Delsarte–Yudin bounds for 83 particles on the sphere S² with the Riesz repulsion 1/r⁴

N = 83 classical particles lie on the unit sphere in ℝ³, and r is the chord between two. The energy E sums 1/r⁴ over all 3403 pairs, and E₀ is its minimum.

Bounds are rounded outwards (lower ones down, upper ones up). Gaps come from the printed bounds, and shares of the gap are rounded so that they add up.

With t = x·y = 1 − r²/2, a pair has f(t) = 1/(2 − 2t)². The zonal polynomials of S² are P₁ = t, P₂ = (3t² − 1)/2, P₃ = (5t³ − 3t)/2, P₄ = (35t⁴ − 30t² + 3)/8, P₅ = (63t⁵ − 70t³ + 15t)/8, P₆ = (231t⁶ − 315t⁴ + 105t² − 5)/16, P₇ = (429t⁷ − 693t⁵ + 315t³ − 35t)/16, … By the addition theorem, each structure factor S_k = 1 + (2/83) Σ_pairs P_k(t) is a sum of squares. For h = Σ c_k P_k,
E = 3444.5 c₀ − 41.5 h(1) + Σ_pairs (f − h) + 41.5 Σ_(k≥1) c_k S_k,
so E₀ ≥ 3444.5 c₀ − 41.5 h(1) if h ≤ f and c₁, c₂, … ≥ 0.

Where should h touch f? The uniform moments are ⟨t^j⟩ = 0, 1/3, 0, 1/5, 0, 1/7, 0, 1/9, 0, … If S₁ to S_m vanished, a particle's 82 partners would have Σ t^j = 83⟨t^j⟩ − 1 = −1, 80/3, −1, 78/5, −1, 76/7, −1, 74/9, −1, … up to j = m. Rule m, the Gauss or Radau quadrature for these sums, puts w partners at each root t of a polynomial. As f's derivatives are nonnegative, its Hermite interpolant there is an h ≤ f. Each has c_k ≥ 0, and proves E₀ ≥ 41.5 Σ w f. The last column is the rule's own 1 + Σ w P_(m+1)(t), which no real configuration can make negative. The table skips some m, and its entries are calculated from the unrounded t and w.
m | polynomial | t (w) | f(t) | lower bound | S_(m+1)
1 | 82t + 1 | −0.012 (82) | 0.2440 | 830 | −40
2 | (t + 1)(243t − 77) | −1 (20.49), 0.317 (61.51) | 0.06250, 0.5357 | 1420 | −44
3 | 237t² + 6t − 77 | −0.583 (40.97), 0.557 (41.03) | 0.09979, 1.277 | 2343 | −30
4 | (t + 1)(385t² − 142t − 77) | −1 (9.1), −0.299 (41.97), 0.668 (30.93) | 0.06250, 0.1481, 2.270 | 3195 | −32
7 | 2345t⁴ + 140t³ − 1950t² − 60t + 189 | −0.863 (14.21), −0.350 (26.64), 0.319 (26.67), 0.835 (14.48) | 0.07201, 0.1371, 0.5395, 9.147 | 6288 | −21
11 | 10857t⁶ + 1386t⁵ − 14175t⁴ − 1260t³ + 4515t² + 210t − 205 | −0.934 (6.94), −0.669 (14.61), −0.257 (18.96), 0.210 (19), 0.624 (14.78), 0.898 (7.7) | 0.06683, 0.08971, 0.1583, 0.4002, 1.772, 24.24 | 9348 | −15
15 | degree 8 | −0.964 (3.84), −0.814 (8.47), …, 0.436 (13.03), 0.717 (10.09), 0.913 (6) | 0.06483, 0.07598, …, 0.7851, 3.123, 32.86 | 10275 | −1.9
16 | degree 9 | −1 (0.68), −0.937 (4.5), …, 0.440 (12.84), 0.718 (10.01), 0.913 (5.98) | 0.06250, 0.06661, …, 0.7973, 3.148, 32.94 | 10281 | 12
At m = 17, the rule has a root outside (−1, 1). Rule 16 has S₁₈ = 12, S₁₉ = −10, S₂₀ = 0.38, S₂₁ = −0.30, S₂₂ = −0.13.

For an explicit h of degree 7, round the nodes to −0.9, −0.9, −0.4, −0.4, 0.3, 0.3, 0.8, 0.8 (doubled where h is tangent). Calculated unrounded and shown to 5 decimals, f's divided differences are
order 0: 0.06925, 0.06925, 0.12755, 0.12755, 0.5102, 0.5102, 6.25, 6.25
order 1: 0.0729, 0.1166, 0.18222, 0.54665, 1.45773, 11.47959, 62.5
order 2: 0.0874, 0.13124, 0.52062, 1.30154, 20.04373, 102.04082
order 3: 0.08767, 0.32448, 1.11561, 15.61849, 163.99417
order 4: 0.19735, 0.65927, 12.08574, 123.6464
order 5: 0.38493, 6.72145, 92.96722
order 6: 3.72736, 50.7328
order 7: 27.65026
h = 0.06925 + 0.0729(t + 0.9) + 0.0874(t + 0.9)² + 0.08767(t + 0.9)²(t + 0.4) + 0.19735(t + 0.9)²(t + 0.4)² + 0.38493(t + 0.9)²(t + 0.4)²(t − 0.3) + 3.72736(t + 0.9)²(t + 0.4)²(t − 0.3)² + 27.65026(t + 0.9)²(t + 0.4)²(t − 0.3)²(t − 0.8)
= 0.03013 + 0.69419t + 4.97334t² + 0.35707t³ − 23.83805t⁴ − 10.40951t⁵ + 36.90767t⁶ + 27.65026t⁷
= 2.19283 + 5.66397 P₁ + 7.2689 P₂ + 7.24679 P₃ + 6.05499 P₄ + 4.35001 P₅ + 2.55638 P₆ + 1.03125 P₇.
Here f − h = (t + 0.9)²(t + 0.4)²(t − 0.3)²(t − 0.8)² f⁽⁸⁾(ξ)/40320 ≥ 0, h(1) = 36.3651 and E₀ ≥ 6044.

Rule 16 violates S₁₉ ≥ 0. Linear programs go further, with h ≤ f proved in interval arithmetic.
degree | k > 16 held at S_k ≈ 0 | nearest shells t (w) with w ≥ 0.01, uncertified | lower bound | next S_k ≤ −0.002 (k ≤ 42) | seconds
19 | 19 | 0.442 (12.73), 0.719 (9.98), 0.913 (5.98) | 10283 | S₂₀ = −7.4 | 0.1
20 | 19, 20 | 0.446 (12.48), 0.719 (9.93), 0.913 (5.97) | 10285 | S₂₁ = −8.4 | 0.1
21 | 19, 20, 21 | 0.464 (10.97), 0.722 (9.71), 0.913 (5.94) | 10295 | S₂₂ = −5.3 | 0.1
22 | 19, 20, 21, 22 | 0.484 (8.68), 0.723 (9.56), 0.913 (5.93) | 10299 | S₂₃ = −7.6 | 0.1
42 | 19, 20, 21, 22, 23, 24, 25, 26, 27, 31, 32, 36, 37, 38, 39, 40, 41, 42 | 0.674 (5.58), 0.752 (5.14), 0.914 (5.81) | 10331 | – | 0.2

The best of 1000 numerical descents has, numerically, the point group C2, 42 kinds of site and the Delaunay coordinations 5 (×14), 6 (×67), 7 (×2), with t from −1 to 0.929. Its verified energy gives 10331 ≤ E₀ ≤ 10469. Relative to the upper bound, the gap is 92% at degree 1, 86% at 2, 78% at 3, 69% at 4, 40% at 7, 11% at 11, 1.9% at 15, 1.8% at 16, 1.8% at 19, 1.8% at 20, 1.7% at 21, 1.6% at 22 and 1.3% at 42.

Of the remaining gap of 138, Σ (f − h) supplies 59.1% (all shares are uncertified, and from unrounded values). Here the trial's pairs are assigned to the relaxed optimum's nearest shell in t, for the first 7 of 17:
r | partners, relaxed | partners, trial | share of gap
0.415 | 5.81 | 5.9 | 47.4%
0.704 | 5.14 | 5.11 | 3.0%
0.807 | 5.58 | 5.93 | 0.5%
1.042 | 8.69 | 7.98 | 0.1%
1.142 | 3.84 | 3.59 | under 0.1%
1.196 | 1.73 | 3.3 | under 0.1%
1.338 | 9.26 | 6.96 | under 0.1%
The S_k supply 40.9%, with 16.9% from those that the next table leaves out. Forbidding P_k at degree 42 adds the last column to the relative gap. A 0 means zero within the solvers' tolerance.
k | c_k | relaxed S_k | trial S_k | share of gap | loss
1 | 16.6 | 0 | 8.8×10⁻⁷ | under 0.1% | 95%
2 | 24.3 | 0 | 0.00015 | 0.1% | 89%
8 | 19.9 | 0 | 0.0074 | 4.5% | 33%
12 | 4.98 | 0 | 0.056 | 8.6% | 7.9%
14 | 1.29 | 0 | 0.066 | 2.6% | 2.2%
15 | 0.495 | 0 | 0.19 | 2.8% | 0.59%
16 | 0 | 2.9 | 5.2 | 0% | 0
17 | 0 | 11 | 6.5 | 0% | 0
18 | 0 | 0.75 | 0.90 | 0% | 0
19 | 0.228 | 0 | 0.78 | 5.4% | 0.28%

No slack term can exceed the gap, so a ground state has every r ≥ 0.24 (by interval bounds on the last f − h; the trial's least is 0.377) and S₁ ≤ 138/(41.5c₁) ≤ 0.21, or |Σx| ≤ 4.2.